Building a superpotential for a sum of two powers in four dimensions, one function at a time

In the continuum in four dimensions, H = −∇² + V(r) (ħ = 1, mass ½), with V(r) = r² + r^(3/2). Bound the lowest level E with ℓ = 0 and with ℓ = 2 by factorizing H. Errors are relative to the kinetic energy.

Bounds are rounded outwards (lower ones down, upper ones up). Errors come from the printed numbers, unless stated otherwise; those marked "under" are worst cases, rounded up.

For ℓ = 0 and any φ(r), let A = d/dr − 3/(2r) + φ. On reduced radial functions H = A†A + L, where L = V + φ′ + 3φ/r − φ², so E ≥ inf L (Barta), as A†A ≥ 0. If the solution of Au = 0 has a finite norm and energy, it gives the upper bound ⟨L⟩. Maximizing inf L is a convex problem. Of 34 candidate terms, each step adds the one that does best and can be rounded and proved in interval arithmetic, with near ties going to the shorter formula. A few of the others, picked by rank, are compared with it, using unrounded and uncertified optima. The tables give each step's bounds, L at a few radii, and the time to round and prove the lower bound. Errors are measured from the middle of the node count's interval.

1. Alone, r/√(25 + r²) leaves an error of 3.2%. Using r/(25 + r²) instead would make it 1.1 times as large, and using r e^(−0.04r²) instead would make it 1.2 times as large. With φ = 6.73r/√(25 + r²), L = r^(3/2) + r² + 26.92/√(25 + r²) − 45.2929r²/(25 + r²) − 6.73r²/(25 + r²)^(3/2) ≥ 5.377, tightest at r ≈ 0 and 1.7. Here u = r^(3/2) exp(−6.73√(25 + r²)).
2. Adding r e^(−4r²) removes 75% of the error. That gain would be 97% as large with r e^(−5r), 92% with √(5 + r) and 19% with r. With φ = 6.612r/√(25 + r²) + 0.04r e^(−4r²), L = r^(3/2) + r² + 26.448/√(25 + r²) − 43.718544r²/(25 + r²) − 6.612r²/(25 + r²)^(3/2) + 0.16e^(−4r²) − 0.32r²e^(−4r²) − 0.52896r²e^(−4r²)/√(25 + r²) − 0.0016r²e^(−8r²) ≥ 5.438, tightest at r ≈ 0.58 and 1.4. Here u = r^(3/2) exp(0.005e^(−4r²) − 6.612√(25 + r²)).
3. Adding r removes 15% of the error. That gain would be 111% as large with r e^(−0.04r²) (a longer formula, which leaves nearly the same error), under 1% with √(2 + r) and under 1% with a constant. With φ = 5.6r/√(25 + r²) + 0.05r e^(−4r²) + 0.201r, L = 0.804 + r^(3/2) + 0.959599r² + 22.4/√(25 + r²) − 2.2512r²/√(25 + r²) − 31.36r²/(25 + r²) − 5.6r²/(25 + r²)^(3/2) + 0.2e^(−4r²) − 0.4201r²e^(−4r²) − 0.56r²e^(−4r²)/√(25 + r²) − 0.0025r²e^(−8r²) ≥ 5.441, tightest at r ≈ 0.60 and 1.6.
4. Adding r^(3/4) removes 92% of the error. That gain would be 97% as large with √r. With φ = 1.4r/√(25 + r²) − 0.023r e^(−4r²) + 0.831r + 0.1976r^(3/4), φ′ = 35/(25 + r²)^(3/2) + 0.023(8r² − 1)e^(−4r²) + 0.831 + 0.1482/r^(1/4) and L ≥ 5.4571, tightest at r ≈ 0.51, 1.0 and 1.8.
5. Adding r/√(0.04 + r²) removes 66% of the error. That gain would be 82% as large with r/(4 + r²). The term r e^(−4r²) drops out. With φ = 0.5r/√(25 + r²) + 0.837r + 0.4238r^(3/4) − 0.05737r/√(0.04 + r²), φ′ = 12.5/(25 + r²)^(3/2) + 0.837 + 0.31785/r^(1/4) − 0.28685/(1 + 25r²)^(3/2) and L ≥ 5.45799, tightest at r ≈ 0.96 and 1.7.

A validated node count gives 5.45843846 < E < 5.45843847, with a kinetic energy near 2.56.
step | lower | error | upper | error | L(0.3) | L(0.73) | L(1.1) | L(1.6) | L(2) | time
1 | 5.377 | 3.2% | 5.45881 | 0.015% | 5.461 | 5.511 | 5.470 | 5.385 | 5.408 | 20 ms
2 | 5.438 | 0.80% | 5.45914 | 0.027% | 5.458 | 5.443 | 5.449 | 5.444 | 5.540 | 40 ms
3 | 5.441 | 0.68% | 5.45868 | 0.0094% | 5.476 | 5.447 | 5.460 | 5.441 | 5.489 | 50 ms
4 | 5.4571 | 0.052% | 5.4584402 | 0.000068% | 5.4771 | 5.4582 | 5.4573 | 5.4577 | 5.4580 | 70 ms
5 | 5.45799 | 0.018% | 5.45843869 | 8.8×10⁻⁶% | 5.45822 | 5.45839 | 5.45807 | 5.45807 | 5.45849 | 0.1 s

Refitting without one term multiplies the final unrounded error by 7.2 (r/√(25 + r²)), 58 (r), 14 (r^(3/4)) and 8.6 (r/√(0.04 + r²)). At step 5 the dual optimum (uncertified), the lowest-energy distribution that these terms can't rule out, puts probabilities 0.0437, 0.6519 and 0.3044 at r ≈ 0.2988, 0.9424 and 1.793. Its ⟨r⟩ ≈ 1.17 and ⟨V⟩ ≈ 2.90 compare with the true 1.17 and 2.90.

For ℓ = 2, L = V + φ′ + 7φ/r − φ².

1. Alone, r/√(25 + r²) leaves an error of 1.8%. Using r/(25 + r²) instead would make it 2.6 times as large, and using r^(3/4) instead would make it 3.0 times as large. With φ = 6.6r/√(25 + r²), L = r^(3/2) + r² + 52.8/√(25 + r²) − 43.56r²/(25 + r²) − 6.6r²/(25 + r²)^(3/2) ≥ 10.447, tightest at r ≈ 1.9. Here u = r^(7/2) exp(−6.6√(25 + r²)).
2. Adding r e^(−0.04r²) removes 31% of the error. That gain would be 92% as large with r. With φ = 8r/√(25 + r²) − 0.29r e^(−0.04r²), L = r^(3/2) + r² − 2.32e^(−0.04r²) + 0.0232r²e^(−0.04r²) + 64/√(25 + r²) − 0.0841r²e^(−0.08r²) + 4.64r²e^(−0.04r²)/√(25 + r²) − 64r²/(25 + r²) − 8r²/(25 + r²)^(3/2) ≥ 10.475, tightest at r ≈ 0 and 2.0. Here u = r^(7/2) exp(−8√(25 + r²) − 3.625e^(−0.04r²)).
3. Adding r e^(−r) removes 99% of the error. That gain would be 99.9% as large with r^(3/4). With φ = 10.525r/√(25 + r²) − 0.84786r e^(−0.04r²) + 0.071r e^(−r), φ′ = 263.125/(25 + r²)^(3/2) + 0.0339144(2r² − 25)e^(−0.04r²) + 0.071(1 − r)e^(−r) and L ≥ 10.53736, tightest at r ≈ 0.90 and 1.9.

A validated node count gives 10.53772738 < E < 10.53772740, with a kinetic energy near 4.98.
step | lower | error | upper | error | L(0.7) | L(1.3) | L(1.7) | L(2.2) | L(3) | time
1 | 10.447 | 1.8% | 10.5412 | 0.070% | 10.671 | 10.553 | 10.461 | 10.508 | 11.421 | 10 ms
2 | 10.475 | 1.3% | 10.53859 | 0.017% | 10.629 | 10.573 | 10.499 | 10.493 | 11.023 | 30 ms
3 | 10.53736 | 0.0074% | 10.537727418 | under 8×10⁻⁷% | 10.53814 | 10.53777 | 10.53745 | 10.53785 | 10.53949 | 80 ms

At step 3 the dual optimum (uncertified), the lowest-energy distribution that these terms can't rule out, puts probabilities 0.165, 0.814 and 0.021 at r ≈ 0.911, 1.86 and 3.53. Its ⟨r⟩ ≈ 1.74 and ⟨V⟩ ≈ 5.56 compare with the true 1.74 and 5.56.

These factorizations alone put the excitation energy between 5.07892 and 5.07974.